Casimir bounds for Fe₈ as a sulfide-bridged doubly bridged double cubane

Sites 1, 2, 7, 8 are Fe³⁺ (s = 5/2); sites 3, 4, 5, 6 are Fe²⁺ (s = 2). H = Σ J Sᵢ·Sⱼ over 14 bonds (model values, cm⁻¹):
J = 400 on 1–2, 7–8
J = 200 on 1–3, 1–4, 2–3, 2–4, 5–7, 5–8, 6–7, 6–8
J = 100 on 3–4, 3–6, 4–5, 5–6
Bound E₀, the lowest of its 810,000 energies, by splitting H into solvable pieces.

Bounds are rounded outwards (lower ones down, upper ones up). Gaps, the slack and its shares come from the printed numbers.

If H is a sum of pieces, E₀ is at least the sum of their lowest eigenvalues. S(A) sums the spins on the sites A, so S(A)² = Σ s(s+1) + 2Σ Sᵢ·Sⱼ. Two such spins of sizes a and b, coupled to c (written a ⊗ b → c), have S(A)·S(B) = [c(c+1) − a(a+1) − b(b+1)]/2. Images are under the 16 symmetries generated by (7 8), (3 4)(5 6), (1 2) and (1 7)(2 8)(3 5)(4 6).

Minimizing each bond, E₀ ≥ −2×400×(5/2)×(5/2 + 1) − 8×200×2×(5/2 + 1) − 4×100×2×(2 + 1) = −20600. That would need S₃·S(1,2,4,6) = −2×7 − 2×6 = −26, below its minimum −20.

A star is a site with some of its neighbours. A linear program shares the couplings among stars:
  200 S₁·S(2,3,4) ≥ −200×(5/2)×(13/2 + 1) = −3750; likewise S₂·S(1,3,4), S₇·S(5,6,8) and S₈·S(5,6,7)
  50 S₃·S(4,6) ≥ −50×2×(4 + 1) = −500; likewise S₄·S(3,5), S₅·S(4,6) and S₆·S(3,5)
Pairs in several pieces get their full J: 2×200 = 400 on 1–2; 2×50 = 100 on 3–4, 3–6 (and pairs equivalent by symmetry). So E₀ ≥ −4×3750 − 4×500 = −17000. No weights do better: ⟨Sᵢ·Sⱼ⟩ = −8.75 on 1–2, 7–8; −5 on 1–3, 1–4, 2–3, 2–4, 5–7, 5–8, 6–7, 6–8; −6 on 3–4, 5–6; −4 on 3–6, 4–5 obeys all such inequalities at this energy. But it makes S(1,2,3,4)² = 29.5 + 2×(−8.75 − 4×5 − 6) = −40, below its minimum 0.

Adding triangles and tetrahedra:
  50 S(1,2,3,4)² ≥ 0; likewise S(5,6,7,8)²
  50 S(1,2,3)² ≥ 0; likewise S(1,2,4)², S(5,7,8)² and S(6,7,8)²
  100 S₁·S₂ ≥ −100×(5/2)×(5/2 + 1) = −875; likewise S₇·S₈
  100 S₃·S₆ ≥ −100×2×(2 + 1) = −600; likewise S₄·S₅
Pairs in several pieces get their full J: 4×100 = 400 on 1–2; 2×100 = 200 on 1–3 (and pairs equivalent by symmetry). Subtract the squares' s(s+1) terms, 600×8.75 + 400×6 = 7650. So E₀ ≥ −2×875 − 2×600 − 7650 = −10600. Bicliques such as S(1,2)·S(3,4) gain nothing.

S(A)², S(B)² and S(A)·S(B) commute, so mixed pieces are solvable too, bonded or not:
  45 S(3,5)·S(1,2,4) + 6 S(3,5)² + 55 S(1,2,4)² is least at 4 ⊗ 2 → 2: 45×(−10) + 6×20 + 55×6 = 0 [4 images]
  36 S(1,2)·S(3,4) + 45 S(1,2)² + 4.5 S(3,4)² is least at 2 ⊗ 4 → 2: 36×(−10) + 45×6 + 4.5×20 = 0 [2 images]
  −36 S(1,2)·S(5,6) + 36 S(1,2)² + 3.5 S(5,6)² is least at 2 ⊗ 4 → 6: −36×8 + 36×6 + 3.5×20 = −2 [2 images]
  −9 S₃·S(5,7,8) + 4.5 S(5,7,8)² is least at 2 ⊗ 2 → 4: −9×4 + 4.5×6 = −9 [4 images]
  −6 S(3,6)·S(4,5) + 5 S(3,6)² + 5 S(4,5)² is least at 0 ⊗ 0 → 0: −6×0 + 5×0 + 5×0 = 0
Pairs in several pieces get their full J: 2×110 + 90 + 72 + 2×9 = 400 on 1–2; 110 + 45 + 36 + 9 = 200 on 1–3; 45 − 9 − 36 = 0 on 1–5; 2×45 + 9 + 7 − 6 = 100 on 3–4; 2×12 − 6 − 2×9 = 0 on 3–5; 2×45 + 10 = 100 on 3–6 (and pairs equivalent by symmetry). Subtract the squares' s(s+1) terms, 338×6 + 800×8.75 = 9028. So E₀ ≥ −2×2 − 4×9 − 9028 = −9068.

Any state's mean energy bounds E₀ from above. A collinear state with 2, 3, 5, 7 down frustrates 1–4, 2–3, 5–7, 6–8 and gives −2×2500 − 4×1000 − 4×400 + 4×1000 = −6600. In a coupled state Sᵢ acts as gᵢS(A) (projection theorem), with g = 1 at first. Joining A to B adds the energy K times the product S(A)·S(B), where K = Σ J gᵢgⱼ over the bonds between them:
  Align S(3,5) to 4: g = 1/2.
  Align S(4,6) to 4: g = 1/2.
  S₇ with S₈, 5/2 ⊗ 5/2 → 0: product (0 − 8.75 − 8.75)/2 = −8.75, K = 400, energy −3500.
  S(3,5) with S(4,6), 4 ⊗ 4 → 0: product (0 − 20 − 20)/2 = −20, K = 4×100×(1/2)×(1/2) = 100, energy −2000.
  S₁ with S₂, 5/2 ⊗ 5/2 → 0: product (0 − 8.75 − 8.75)/2 = −8.75, K = 400, energy −3500.
So E₀ ≤ −2×3500 − 2000 = −9000, with S = 0.

method | certified E₀ | relative gap to −9000.0
14 bonds | ≥ −20600.0 | 129%
+ 60 stars | ≥ −17000.0 | 89%
+ 10 triangles and tetrahedra | ≥ −10600.0 | 18%
+ 7 bicliques | ≥ −10600.0 | 18%
13 pieces as above | ≥ −9068.0 | 0.76%
best mixed pieces found (0.2 s) | ≥ −9060.6 | 0.67%
SDP, ⟨O†O⟩ ≥ 0 for O linear in the spins (7 moments, <0.1 s) | ≥ −9400.1 | 4.4%
SDP, O quadratic (67 moments, <0.1 s) | ≥ −9000.01 | <0.001%
collinear | ≤ −6600.0 | 27%
coupled | ≤ −9000.0 | 0
matrix-product state (5 multiplets kept, S = 0, 0.9 s) | ≤ −8999.99 | <0.001%

Uncertified ⟨Sᵢ·Sⱼ⟩, averaged over images, in the matrix-product state (coupled state in brackets): −8.75 (−8.75) on 1–2, 0.00 (0.00) on 1–3, −5.00 (−5.00) on 3–4, −5.00 (−5.00) on 3–6. The last split's slack, −9000 + 9068 = 68, divides among its pieces by how far their means in that state (from unrounded correlations) exceed their minima:
piece | mean | minimum | share with images
−6 S(3,6)·S(4,5) + 5 S(3,6)² + 5 S(4,5)² | 32 | 0 | 47%
36 S(1,2)·S(3,4) + 45 S(1,2)² + 4.5 S(3,4)² | 9.0 | 0 | 26%
−36 S(1,2)·S(5,6) + 36 S(1,2)² + 3.5 S(5,6)² | 7.0 | −2 | 26%
45 S(3,5)·S(1,2,4) + 6 S(3,5)² + 55 S(1,2,4)² | 0 | 0 | 0%
−9 S₃·S(5,7,8) + 4.5 S(5,7,8)² | −9 | −9 | 0%
Rounding makes the shares total 99%.